Bose–Hubbard model on the kagome lattice at fixed chemical potential: moment bootstrap

Each site of the infinite kagome lattice (corner-sharing triangles) holds any number of bosons, n = b†b. A site has 4 neighbours.
H = −Σ_⟨ij⟩ (b_i†b_j + h.c.) + 6 Σ n_i(n_i − 1) − 16 Σ n_i.
Bound e, the lowest energy per site over all particle numbers.

Bounds and proved ranges are rounded outwards (lower ends down, upper ends up). Gaps come from the rounded bounds.

For a first lower bound, dropping (b_i − b_j)†(b_i − b_j) ≥ 0 from every bond leaves 6n(n − 1) − 20n on each site. For n = 0, 1, 2, … this convex function starts 0, −20, −28, −24, −8, so e ≥ −28.

Trial states give the upper bounds −22.992 from a mean-field product with ⟨n⟩ = 2.04 and |⟨b⟩| = 1.22; −23.104 from a product of clusters of 3 sites.

The bootstrap works with the moments of a large periodic lattice's ground state, which stays a ground state when averaged over the space group, complex conjugation and the global phase. Let 1 be a neighbour of site 0, and average over the choices. Then
e = −16⟨n⟩ + 6⟨b†²b²⟩ − 4⟨b₀†b₁⟩.
Minimizing this under constraints that the ground state obeys gives a lower bound. For any operators O, the matrix ⟨O†O′⟩ is positive (positivity), and ⟨[H, O]⟩ = 0 (stationarity). As no O can lower the energy, the matrix G(O, O′) = ½⟨O†[H, O′] + O′†[H, O]⟩ is positive too (stability). For example,
G(b, b) = 16⟨n⟩ − 12⟨b†²b²⟩ + 4⟨b₀†b₁⟩
G(b†, b†) = −16 + 8⟨n⟩ + 12⟨b†²b²⟩ − 4⟨b₀†b₁⟩
G(n, n) = 4⟨b₀†b₁⟩
G(b², b²) = 20⟨b†²b²⟩ − 24⟨b†³b³⟩ + 8⟨b₀†²b₀b₁⟩
G(b†b², b†b²) = 4⟨b†²b²⟩ − 20⟨b†³b³⟩ − 12⟨b†⁴b⁴⟩ + 8⟨b₀†²b₀b₁⟩ + 4⟨b₀†³b₀²b₁⟩
G(b†², b†²) = −40 + 64⟨n⟩ + 124⟨b†²b²⟩ + 24⟨b†³b³⟩ − 16⟨b₀†b₁⟩ − 8⟨b₀†²b₀b₁⟩
G(b, b†b²) = 4⟨b†²b²⟩ − 12⟨b†³b³⟩ + 4⟨b₀†²b₀b₁⟩

The first rung is positivity for the operators 1, b₀², b₀³, and b, b† and n on site 0 and its 4 neighbours. Later rungs add stationarity and stability, which grow with the moments in use, and these groups of operators with their adjoints (not counting any that the first rung has):
hops (8 operators): b_i†b_j, n_j on bonds at site 0
far (44 operators): b within three steps
two-step (28 operators): b_i†b_k for two-step paths that contain site 0, other than the hops
cubics (42 operators): b_i, n_i b_i, n_i b_j, b_i†b_j² on the hops' bonds
pairs (17 operators): b_i², b_i b_j there
quartics (25 operators): b_i†²b_i², b_i†²b_i b_j, n_i n_j there
integers: ⟨O†(n₀ − m)(n₀ − m − 1)O′⟩ is positive, for m = 0…3 and O of degree 2 or less
Each dual certificate is checked in interval arithmetic. Its residual is controlled by a priori bounds ⟨b†ᵏbᵏ⟩ ≤ 2.7, 4.5, 5.6, 4.9, … for k = 1, 2, …, which follow from G(bᵏ, bᵏ) ≥ 0.

Each row keeps the earlier constraints. Where there was a choice, the first column shows the gap that each candidate would leave, and the best was taken. Gaps to −23.104 are relative to the size of the best trial state's hopping energy, which is 6.03.
gap if added | added | moments | largest matrix | e ≥ | gap | seconds (other candidates excluded)
– | first rung | 9 | 6 | −28.167 | 84% | 0.03
– | stationarity and stability | 15 | 6 | −28.167 | 84% | 0.03
hops 18%, far 84%, two-step 28%, cubics 28%, pairs 84%, quartics 51%, integers 81% | hops | 58 | 14 | −24.201 | 18% | 0.06
far 18%, two-step 15%, cubics 14%, pairs 15%, quartics 12%, integers 18% | quartics | 154 | 39 | −23.800 | 12% | 0.1
far 12%, two-step 9.1%, cubics 10%, pairs 12%, integers 11% | two-step | 368 | 67 | −23.651 | 9.1% | 0.4
far 9.1%, cubics 7.7%, pairs 9.1%, integers 9.0% | cubics | 509 | 67 | −23.568 | 7.7% | 0.9
far 6.3%, pairs 7.7%, integers 7.6% | far | 848 | 67 | −23.482 | 6.3% | 3
pairs 6.3%, integers 6.2% | integers | 861 | 67 | −23.480 | 6.2% | 3
– | pairs | 861 | 67 | −23.480 | 6.2% | 4
The last rung has 104 stationarity equations. Its gap is 14%* without quartics, 13% without stability, 9.0% without cubics, 8.4% without hops, 7.7% without two-step, 7.6% without far, 6.6% without stationarity, 6.3% without integers and still 6.2% without pairs. An asterisk means that the solver stalled short of the optimum, and the entry is the best that was certified with those constraints or some of them.

Some optimal moments of the first and last rungs follow. They are uncertified, and quantities at an optimum use their unrounded values. Extremizing a moment on the last rung, with the energy held below the best trial state's, proves a range for it. A dash marks a first-rung moment that isn't in e.
moment | first rung | last rung | proved range
⟨n⟩ | 2.17 | 2.04 | 1.91 to 2.17
⟨b†²b²⟩ | 2.53 | 2.55 | 2.14 to 2.98
⟨b₀†b₁⟩ | 2.17 | 1.52 | 1.25 to 1.67
⟨n₀n₁⟩ | – | 4.10 | 3.56 to 4.63
⟨b†³b³⟩ | – | 1.46 | 0.91 to 2.00
At the last optimum, G(b, b†b²)² ≤ G(b, b) G(b†b², b†b²) reads 2.65² ≤ 8.18 × 4.87. The bounds leave open whether the density is exactly 2. In all, −23.480 ≤ e ≤ −23.104. Fitted to the last rung's moments, the operator A ≈ b₀ + 0.46n₀b₀ − 0.51 Σ_j b_j + 0.2n₀ Σ_j b_j − 0.2 Σ_j n_j b_j has ⟨A†A⟩ = 0.12 before rounding, against 2.0 for its first term alone, so its square is a nearly tight constraint.

With stationarity, stability, hops, quartics and two-step added, at other chemical potentials:
coefficient of Σ n | e ≥ | trial state's e | ⟨n⟩
−10 | −12.85 | −12.39 | 1.27 to 1.72
−13 | −17.88 | −17.35 | 1.54 to 1.97
−19 | −30.20 | −29.60 | 2.06 to 2.48
−22 | −37.50 | −36.86 | 2.31 to 2.73